A ground-state bootstrap for the XYZ chain

Each site n ∈ ℤ has a spin ½, with Pauli matrices Xₙ, Yₙ, Zₙ, and

H = Σₙ [XₙXₙ₊₁ + 0.5 YₙYₙ₊₁ + 0.25 ZₙZₙ₊₁].

Without a trial state, bound ⟨YₙYₙ₊₁⟩ and the energy per site, e, in every translation-invariant ground state.

Bounds are rounded outwards (lower ones down, upper ones up). Widths and percentages come from the printed bounds.

A ground state is stationary and no local operator A can lower its energy, so ⟨[H, A]⟩ = 0 and ⟨A†[H, A]⟩ ≥ 0. Here

[H, Xₙ] = 2i(−0.5Yₙ₋₁Zₙ + 0.25Zₙ₋₁Yₙ + 0.25YₙZₙ₊₁ − 0.5ZₙYₙ₊₁),
[H, Yₙ] = 2i(Xₙ₋₁Zₙ − 0.25Zₙ₋₁Xₙ − 0.25XₙZₙ₊₁ + ZₙXₙ₊₁),
[H, Zₙ] = 2i(−Xₙ₋₁Yₙ + 0.5Yₙ₋₁Xₙ + 0.5XₙYₙ₊₁ − YₙXₙ₊₁).

A semidefinite program over locally translation-invariant density matrices on three spins gives only ⟨YₙYₙ₊₁⟩ ≥ −1. Each line adds one equation, or the real part of one inequality, rescaled and with its strings translated to the origin. It was picked for its gain and brevity, from up to 12 violated ones tried at that step. Its value at the previous optimum and the program's new bound follow. Any last steps that gained almost nothing are left out.
- A = Y₁ − 2Y₂ + 2iX₁Z₂: ⟨38X₁X₂ − 4Y₁Y₂ + 17Z₁Z₂ + 16X₁X₃ + 2Z₁Z₃⟩ ≤ −18 (was 4.00), and now ⟨YₙYₙ₊₁⟩ ≥ −0.904.

Starting afresh from ⟨YₙYₙ₊₁⟩ ≤ 1:
- A = X₁ − 2X₂ − 2iY₁Z₂: ⟨8X₁X₂ + 20Y₁Y₂ + 13Z₁Z₂ + 8Y₁Y₃ + 2Z₁Z₃⟩ ≤ −10 (was 28.00), and now ⟨YₙYₙ₊₁⟩ ≤ 0.093.
- A = Z₁ + iY₁X₂: ⟨8X₁X₂ + 4Y₁Y₂ − Z₁Z₂ + 4X₁X₃⟩ ≤ −4 (was 4.20), and now ⟨YₙYₙ₊₁⟩ ≤ 0.001.
- A = 2X₁X₂ + Y₁Y₂ + Z₁Z₂: ⟨8X₁X₂ + 10Y₁Y₂ + 5Z₁Z₂ − 8X₁X₃ − 8Y₁Y₃ − 4Z₁Z₃⟩ ≤ 0 (was 20.00), and now ⟨YₙYₙ₊₁⟩ ≤ −0.018.
- A = X₁ − 2X₂ + iZ₁Y₂: ⟨X₁X₂ − 14Y₁Y₂ − 10Z₁Z₂ − 2Y₁Y₃ − 2Z₁Z₃⟩ ≥ 4 (was 1.70), and now ⟨YₙYₙ₊₁⟩ ≤ −0.087.

Starting afresh from e ≤ 1.035:
- A = Z₁ − Z₂ + 2iY₁X₂: ⟨13X₁X₂ + 8Y₁Y₂ − 4Z₁Z₂ + 4X₁X₃ + 2Y₁Y₃⟩ ≤ −6 (was 19.69), and now e ≤ 0.001.
- A = X₁ − 2iY₁Z₂ + 2iZ₁Y₂: ⟨26X₁X₂ + 22Y₁Y₂ + 17Z₁Z₂ − 32X₁X₃ + 4Y₁Y₃ + 2Z₁Z₃⟩ ≤ −6 (was 26.00), and now e ≤ −0.152.
- A = X₁ − 2X₂ − iY₁Z₂: ⟨14Y₁Y₂ + 10Z₁Z₂ + 4Y₁Y₃ + Z₁Z₃⟩ ≤ −5 (was 10.88), and now e ≤ −0.294.

The state may be averaged over complex conjugation and over the Pauli strings that commute with H, which settles many equations. With the remaining ones that fit the window (for single strings A within it), and the inequalities of all A on k adjacent spins, the bounds are as follows. Widths are those of e, relative to the estimate |e| ≈ 1.13675 from the trial state below.

spins | k | equations | ⟨YₙYₙ₊₁⟩ | e | width / |e| | time
3 | 2 | 0 | −0.868 to −0.169 | −1.232 to −0.583 | 57% | 0.08 s
4 | 3 | 6 | −0.686 to −0.298 | −1.232 to −0.833 | 35% | 0.2 s
5 | 4 | 18 | −0.622 to −0.332 | −1.169 to −0.899 | 24% | 3 s
6 | 4 | 96 | −0.587 to −0.343 | −1.169 to −0.981 | 17% | 6 s

A matrix-product state of bond dimension 32 has ⟨YₙYₙ₊₁⟩ = −0.3601 and proves e ≤ −1.13675. On six spins:

conditions | ⟨YₙYₙ₊₁⟩
equations only | −0.822 to 0.804
equations, k = 1 | −0.822 to 0.226
equations, k = 2 | −0.653 to −0.215
equations, k = 3 | −0.588 to −0.332
equations, k = 4 | −0.587 to −0.343
e ≤ −1.13675 only | −0.623 to −0.258
equations, k = 4, e ≤ −1.13675 | −0.481 to −0.345

The interval from commutators, of width 0.244, is 1.5 times narrower than the one from the trial energy, of width 0.365. On six spins positivity alone gives e ≥ −1.169, and commutators add nothing to these digits. Without a trial state, the best bounds are −0.587 ≤ ⟨YₙYₙ₊₁⟩ ≤ −0.343 and −1.169 ≤ e ≤ −0.981. They come from the first table's row for six spins. The programs' certificates are not printed.